Ground-state phase diagram of the Ising model on the NbO net

The infinite NbO net consists of the integer points (x, y, z) with one or two odd coordinates, with metric R² = x² + y² + z². Each site has a spin σ = ±1, and H = Σ J σᵢσⱼ + Σ Y σᵢσⱼσₖσₗ, counting each pair once, with couplings labelled by symmetry class. Y acts on every image of the tetrahedron (1,0,0), (0,1,0), (1,1,0), (1,0,1) (8 per site).

class | R² | example | pairs per site
1 | 1 | (1,0,0) to (1,1,0) | 2
2 | 2 | (1,0,0) to (0,1,0) | 4

Bound the ground-state energy per site, E₀, for all real J₁, J₂ and Y.

With spatial averages C = ⟨σᵢσⱼ⟩ and U = ⟨σᵢσⱼσₖσₗ⟩, the energy per site is E = 2J₁C₁ + 4J₂C₂ + 8YU. An inequality that holds in every state of a small cluster can be averaged over all the cluster's symmetry images. That makes it a linear constraint on these moments in any configuration, periodic or not. Below, a, b, c, … are the values on a cluster's sites, in order, and brackets give the classes of their pairs.

On the right triangle a (1,0,0), b (0,1,0), c (1,1,0) [ac, bc in class 1; ab in 2], ⟨(a+b−c)²⟩ = 3 − 4C₁ + 2C₂ ≥ 1, as the sum is odd, so L₁ = 1 − 2C₁ + C₂ ≥ 0.
On the equilateral triangle a (1,0,0), b (0,1,0), c (0,0,1) [all pairs in class 2], (a+b+c)² ≥ 1 gives L₂ = 1 + 3C₂ ≥ 0.
On the sites of L₁, (a+b+c)² ≥ 1 gives L₃ = 1 + 2C₁ + C₂ ≥ 0.
On the tetrahedron a (1,0,0), b (0,1,0), c (1,1,0), d (1,0,1), add these lines, whose means follow the arrows:
  −(ad + bc) → −2C₁
  abcd → U
Over 2⁴ states the least sum is −1, so L₄ = 1 − 2C₁ + U ≥ 0.
On the sites of L₄, add:
  −(ab + cd) → −2C₂
  abcd → U
Over 2⁴ states the least sum is −1, so L₅ = 1 − 2C₂ + U ≥ 0.
On the sites of L₄, add:
  ad + bc → 2C₁
  abcd → U
Over 2⁴ states the least sum is −1, so L₆ = 1 + 2C₁ + U ≥ 0.
On a (1,0,0), b (0,1,0), c (1,1,0), d (0,0,1), e (1,0,1), add:
  bd → C₂
  −(abce + acde) → −2U
Over 2⁵ states the least sum is −1, so L₇ = 1 + C₂ − 2U ≥ 0.
On the octahedron a (1,0,0), b (0,1,0), c (1,1,0), d (0,0,1), e (1,0,1), f (0,1,1), add:
  abce + abcf + acde + adef + bcdf + bdef → 6U
Over 2⁶ states the least sum is −2, so L₈ = 1 + 3U ≥ 0.

These enclose a polytope with 8 vertices. As E is linear, its least value at a vertex bounds E₀ from below.

vertex | k with Lₖ = 0 | C₁ | C₂ | U | E
I | 1, 4, 5, 7 | 1 | 1 | 1 | 2J₁ + 4J₂ + 8Y
II | 2, 3, 6, 8 | −1/3 | −1/3 | −1/3 | (−2J₁ − 4J₂ − 8Y)/3
III | 4, 5, 8 | 1/3 | 1/3 | −1/3 | (2J₁ + 4J₂ − 8Y)/3
IV | 1, 2, 7 | 1/3 | −1/3 | 1/3 | (2J₁ − 4J₂ + 8Y)/3
V | 1, 2, 4, 8 | 1/3 | −1/3 | −1/3 | (2J₁ − 4J₂ − 8Y)/3
VI | 2, 3, 7 | −1/3 | −1/3 | 1/3 | (8Y − 2J₁ − 4J₂)/3
VII | 3, 5, 6, 7 | −1 | 1 | 1 | 4J₂ + 8Y − 2J₁
VIII | 5, 6, 8 | −1/3 | 1/3 | −1/3 | (4J₂ − 2J₁ − 8Y)/3

Periodic structures realize these:
I: σ = +1 everywhere.
II: σ = −1 only where y + z ≡ 0 mod 2 (3-site cell).
III: σ = −1 only at (0,1,0), with periods (2,0,0), (0,2,0), (0,0,2) (6-site cell).
IV: σ = +1 only at (0,0,1), (1,0,1), with periods (2,0,0), (0,2,0), (0,0,2) (6-site cell).
V: σ = −1 only where z ≡ 0 mod 2 (6-site cell).
VI: σ = −1 only at (1,0,0), (1,1,0), (0,0,1), with periods (2,0,0), (0,2,0), (0,0,2) (6-site cell).
VII: σ = −1 only where x + y + z ≡ 0 mod 2 (6-site cell).
VIII: σ = +1 only at (0,0,−1), (1,0,0), (0,1,0), (1,1,0), (0,0,1), (1,0,2), (0,0,3), (1,0,4), with periods (2,0,0), (0,2,0), (0,0,6) (18-site cell).

As all 8 are realized, the bound is always exact. A realized vertex is a ground state wherever no adjacent vertex (in brackets) is lower, for example:
II: J₁ ≥ 0 (V), Y ≥ 0 (VI), 4J₂ + 8Y ≥ J₁ (VII), J₂ ≥ 0 (VIII).
III: J₁ + 2J₂ + 8Y ≥ 0 (I), J₂ ≤ 0 (V), J₁ ≤ 0 (VIII).
IV: J₁ + 4J₂ + 4Y ≥ 0 (I), Y ≤ 0 (V), J₁ ≤ 0 (VI).
V: J₁ + 4J₂ + 8Y ≥ 0 (I), J₁ ≤ 0 (II), J₂ ≥ 0 (III), Y ≥ 0 (IV).
VI: Y ≤ 0 (II), J₁ ≥ 0 (IV), 4J₂ + 4Y ≥ J₁ (VII).
VII: J₁ ≥ 0 (I), J₁ ≥ 4J₂ + 8Y (II), J₁ ≥ 4J₂ + 4Y (VI), J₁ ≥ 2J₂ + 8Y (VIII).
VIII: J₂ ≤ 0 (II), J₁ ≥ 0 (III), 2J₂ + 8Y ≥ J₁ (VII).

The last table starts from the box in which each moment has its own range, and admits the Lₖ by cluster size. It counts the region's vertices and those that a structure realizes. The searches whose results were kept took 1 s.

inequalities | vertices | realized | relative volume
none | 8 | 2 | 8.10
up to 3 sites | 8 | 2 | 3.60
up to 4 sites | 8 | 4 | 1.63
up to 5 sites | 8 | 6 | 1.13
up to 6 sites | 8 | 8 | 1.00